Ground state of 11 particles with the inverse-cube repulsion 1/r³ in a hard-walled disc

11 identical classical particles are confined to the disc ρ ≤ 1 in 2 dimensions. Each of the 55 pairs adds v = 1/r³, with r the straight-line distance. Enclose the lowest energy E₀ over all configurations.

Bounds, including the cost of any other n, are rounded outwards (lower ones down, upper ones up). Gaps come from the printed bounds, and shares of the gap are rounded so that they add up.

The tangent in r² at r = 1.48 gives v ≥ 0.77117 − 0.21125r² (rounded outwards). All points lie in a ball of squared radius 1, so Σ_pairs r² ≤ 121, and E₀ ≥ 16.8. A regular 11-gon at ρ = 1 has the distances 0.563, 1.081, 1.511, 1.819, 1.98. Unrounded, they give v = 5.59, 0.791, 0.290, 0.166, 0.129, so E₀ ≤ 76.7.

The best of 600 numerical descents (one mirror line), with its particles grouped by ρ, and with distances and energies from the unrounded positions:
particles | ρ | azimuths φ (°) | nearest r | Σv within
2 | 0.321 | 149 330 | 0.641 | 3.7895
9 | 1 | 0 40 79 118 160 200 239 278 319 | 0.67 to 0.69 | 35.3283
Pairs between rows add 22.8163. The total, verified and rounded up, gives E₀ ≤ 61.935.

Let K(x, x′) = Σ_m K_m(ρ, ρ′) cos m(φ − φ′). If each K_m is a positive semidefinite form in a few functions of ρ, then Σ_ij K, with i = j included, is a sum of squares. Subtracting it and sharing the one-body terms among the pairs gives E₀ ≥ 55 min [v − 2K(x, x′) + W(x) + W(x′)] with W = −K(x, x)/10. With functions adapted to the trial configuration above, a semidefinite program picks K at sampled positions, and the minimum is then bounded rigorously on small cells that cover all positions. Its dual, the relaxed optimum, is a pair distribution that no configuration need have. The table gives its (uncertified) particle count and mean ρ in zones cut midway between the rows above. Gaps are relative to 11a|v′(a)| = 109, with a = 0.671 the median nearest distance.
functions for m = 0, 1, … | relaxed optimum | lower bound | gap | seconds
3 1 1 | 0.01 at 0.37, 10.99 at 1 | 28.5 | 31% | 6.3
4 2 1 1 1 | 1.01 at 0.01, 9.99 at 1 | 49.7 | 11% | 7.0
5 3 2 2 2 1 1 1 | 1.92 at 0.32, 9.08 at 1 | 61.599 | 0.31% | 9.5
6 4 4 4 3 3 2 2 1 1 1 1 | 2 at 0.32, 9 at 1 | 61.819 | 0.11% | 13
8 6 6 5 5 4 4 4 3 3 2 2 2 1 1 1 1 | 2 at 0.32, 9 at 1 | 61.836 | 0.091% | 12

A harmonic costs nothing on a thin ring where its own sum vanishes. On the trial's largest row, the unrounded angles give Σ_ij cos m(φ − φ′) = 3×10⁻⁵, 0.02, 0.0001, 0.001, 0.003, 0.0004, 0.2, 0.002, 80.3, 0.003, 0.52, 0.002, 0.01, 0.03 for m = 1 to 14. Of the best kernel's gap of 0.099 (with shares from unrounded values), 63% is the trial's Σ_ij K, led by m = 2 (38%) and m = 7 (16%). Passing from sampled positions to whole cells loses 20%, and the rest is pairs above the minimum.

The number n of particles with ρ < 0.65625 is 2 in the trial and 2 in the best kernel's relaxed optimum. Once n is fixed, pairs with two, one or no particles there can have separate minima. For n = 2 a new kernel gives 1 × 1.023579 + 18 × 1.188961 + 36 × 1.094938 ≥ 61.842. One more kernel is made for n = 0 to 1 together and one for n = 3 to 11 together (23 s in all), and each n takes the best bound from any kernel, the earlier ones included:
n | E, at least
0 | 73.686
1 | 62.938
2 | 61.842
3 | 66.230
4 | 71.490
5 to 11 | 76.405
Every ground state thus has n = 2, and any other n costs at least 1 more. In all, 61.842 ≤ E₀ ≤ 61.935, a gap of 0.085% against the tangent's 41%.